Four spinless fermions in a double well, in one dimension

Four spinless fermions (ħ = m = 1) move in the continuum on the whole line, in the potential v(x) = −6/cosh²(x + 1) − 5/cosh²(x − 1). They have the Rydberg-dressed repulsion w(r) = 0.5/[1 + (r/2)⁶]. E is the lowest level.

Bounds, including those on v and orbital energies, are rounded outwards (lower ones down, upper ones up). Gaps come from the printed numbers.

Cutting the line at ±9 with Neumann conditions can only lower E, and v ≥ −0.001 outside. With one, two, three or four particles out there, their repulsion dropped and the rest bounded as below, the energy is at least −11.074 − 0.001 = −11.075, −9.055 − 2 × 0.001 = −9.057, −5.154 − 3 × 0.001 = −5.157 or −4 × 0.001 = −0.004. So a lower bound for |x| < 9 holds on the whole line, up to −11.075.

Inside the cuts, orbitals 1 to 8 have energies of at least −5.154, −4.229, −2.703, −1.413, −0.396, 0.002, 0.032, 0.125. Dropping w gives E ≥ −5.154 − 4.229 − 2.703 − 1.413 = −13.499.

A preliminary trial state gives E ≤ −11.67. Bazley's inequality w ≥ P[P(w + c)⁻¹P]⁻¹P − c holds for any projection P and shift c > 0. If P keeps the orbital products with energy under the cutoff −11.67 + 6c, all others stay at or above −11.67, and a finite matrix gives the bound. Projected singly, the pairs in the orbitals (1,2,3,4), even or odd under exchange, would trade means for harmonic means:
pair | number | ⟨w⟩ | 1/⟨1/(w + 0.02)⟩ − 0.02
(1,2) odd | 1 | 0.379 − 0.042 ≈ 0.337 | 0.227
(1,3) odd | 1 | 0.388 + 0.001 ≈ 0.389 | 0.264
(1,4) odd | 1 | 0.319 + 0.009 ≈ 0.328 | 0.135
(2,3) odd | 1 | 0.358 − 0.054 ≈ 0.304 | 0.127
(2,4) odd | 1 | 0.318 − 0.011 ≈ 0.307 | 0.128
(3,4) odd | 1 | 0.302 − 0.089 ≈ 0.213 | 0.056
First order is about −13.499 + 0.337 + 0.389 + 0.328 + 0.304 + 0.307 + 0.213 ≈ −11.621. The cutoff −11.55 keeps seven states and gives −12.114. The best trial state's main configurations in the first eight orbitals have these uncertified weights.
orbitals | energy | in that matrix's lowest state | in the best trial state (hard-wall orbitals)
(1,2,3,4) | −5.154 − 4.229 − 2.703 − 1.413 = −13.499 | 0.9924 | 0.9658
(1,2,3,6) | −5.154 − 4.229 − 2.703 + 0.002 = −12.084 | 0.0026 | 0.0130
(1,2,4,5) | −5.154 − 4.229 − 1.413 − 0.396 = −11.192 | left out | 0.0116
(1,2,3,8) | −5.154 − 4.229 − 2.703 + 0.125 = −11.961 | 0.0036 | 0.0061
(1,2,3,5) | −5.154 − 4.229 − 2.703 − 0.396 = −12.482 | 0.0003 | 0.0005
all others | – | 0.0011 | 0.0030

Rayleigh–Ritz with walls at ±9 gives upper bounds, and gaps are relative to w's effect, 1.82.
c | cutoff | Neumann states | lower | upper | gap | time
0.02 | −11.55 | 7 | −12.12 | −11.64 | 26% | 70 ms
0.3 | −9.87 | 19 | −11.709 | −11.675 | 1.9% | 90 ms
0.7 | −7.47 | 98 | −11.6812 | −11.6761 | 0.28% | 0.15 s
1 | −5.67 | 239 | −11.6791 | −11.6762 | 0.16% | 0.21 s
1.5 | −2.67 | 776 | −11.6775 | −11.6763 | 0.066% | 0.58 s
At the fixed cutoff −5.67, c = 0.05 gives −11.6888, c = 0.5 gives −11.6808, c = 1 gives −11.6791 and c = 1.1 gives only the omitted states' −5.67 − 6 × 1.1 = −12.27. Altogether −11.6775 ≤ E ≤ −11.6763.

Other repulsions give:
w | E
0.05/[1 + (r/2)⁶] | [−13.31006, −13.31003]
0.125/[1 + (r/2)⁶] | [−13.03114, −13.03102]
0.25/[1 + (r/2)⁶] | [−12.57208, −12.57169]
0.75/[1 + (r/2)⁶] | [−10.8231, −10.8181]